A ring of 20 squares around 1/10 of a flux quantum

A B C D E F
G ○ ○ H I J
K L ○ M N ·
O P Q R · ·
S T · · · ·

A flux f = 1/10 threads the hole ○, and the lettered unit squares are field-free, with Neumann walls. Bound the lowest eigenvalue λ₁ of the continuum magnetic Laplacian.

Bounds, including those on the difference between two levels, are rounded outwards (lower ones down, upper ones up). Gaps and that difference come from the printed bounds.

For an upper bound, let ψ have constant modulus, and let its phase change only across the strips from the hole to the outside: B, C, G and Q of length 1; KL and MN of length 2; HIJ and LPT of length 3. They cross at right angles in L, and add like resistors, to Σ1/length = 17/3, so λ₁ ≤ (π/5)²/(20×17/3) ≤ 0.00349.

From below, split ψ into its means on the squares and a remainder, which costs at least π². That gives 1/λ₁ ≤ 1/a + 1/π², where a is the lowest level of the squares' graph Laplacian, with the phase π/5 on PQ. Less 0.00192, that matrix has these Gaussian pivots:

square | neighbours | diagonal | pivot
A | B G | 1.99808 | 1.998
B | A C | 1.99808 | 1.498
C | B D | 1.99808 | 1.330
D | C E H | 2.99808 | 2.246
E | D F I | 2.99808 | 2.553
F | E J | 1.99808 | 1.606
G | A K | 1.99808 | 1.212
H | D I M | 2.99808 | 2.441
I | E H J N | 3.99808 | 2.896
J | F I | 1.99808 | 0.785
K | G L O | 2.99808 | 2.158
L | K P | 1.99808 | 1.535
M | H N R | 2.99808 | 2.404
N | I M | 1.99808 | 0.654
O | K P S | 2.99808 | 2.385
P | L O Q T | 3.99808 | 2.628
Q | P R | 1.99808 | 1.617
R | M Q | 1.99808 | 0.452
S | O T | 1.99808 | 1.365
T | P S | 1.99808 | 5.8×10⁻⁵

All 20 are positive, so a > 0.00192 and λ₁ ≥ 0.00191. On Crouzeix–Raviart triangles of diameter h:

h | edges | Liu's bound | linear Ritz | gap/Ritz | time
1 | 135 | 0.00212 | 0.00265 | 20% | 20 ms
1/2 | 510 | 0.00224 | 0.00246 | 8.9% | 40 ms
1/4 | 1980 | 0.002306 | 0.002390 | 3.5% | 80 ms
1/8 | 7800 | 0.002329 | 0.002363 | 1.4% | 0.4 s

Given Liu's bound on a higher level, Lehmann–Goerisch with quartic elements encloses two.

f | graph bound | given | λ₁ | λ₂ | strips' bound
1/16 | 0.000751 | λ₃ ≥ 0.359 | 0.0009180 to 0.0009181 | 0.1467 to 0.1469 | 3π²/21760 ≤ 0.00137
1/10 | 0.00191 | λ₃ ≥ 0.363 | 0.002345 to 0.002346 | 0.1429 to 0.1430 | 3π²/8500 ≤ 0.00349
1/8 | 0.00298 | λ₃ ≥ 0.366 | 0.003659 to 0.003660 | 0.1395 to 0.1397 | 3π²/5440 ≤ 0.00545
1/4 | 0.0117 | λ₃ ≥ 0.386 | 0.01440 to 0.01441 | 0.1159 to 0.1160 | 3π²/1360 ≤ 0.0218
3/8 | 0.0256 | λ₃ ≥ 0.404 | 0.03118 to 0.03119 | 0.08819 to 0.08821 | 27π²/5440 ≤ 0.0490
7/16 | 0.0335 | λ₃ ≥ 0.41 | 0.04047 to 0.04048 | 0.07580 to 0.07581 | 147π²/21760 ≤ 0.0667
1/2 | 0.0385 | λ₃ ≥ 0.412 | 0.04576 to 0.04578 | 0.06945 to 0.06946 | 3π²/340 ≤ 0.0871

At f = 1/2 they avoid crossing by 0.0236 to 0.0237, and the lower quartic state has these probabilities, in percent and uncertified:

<0.1  0.6  2.7  5.6  7.4  8.3
 0.7    ○    ○  6.8  7.7  8.3
 2.5  3.4    ○  7.4  7.9    ·
 3.9  4.5  5.8  7.0    ·    ·
 4.6  4.9    ·    ·    ·    ·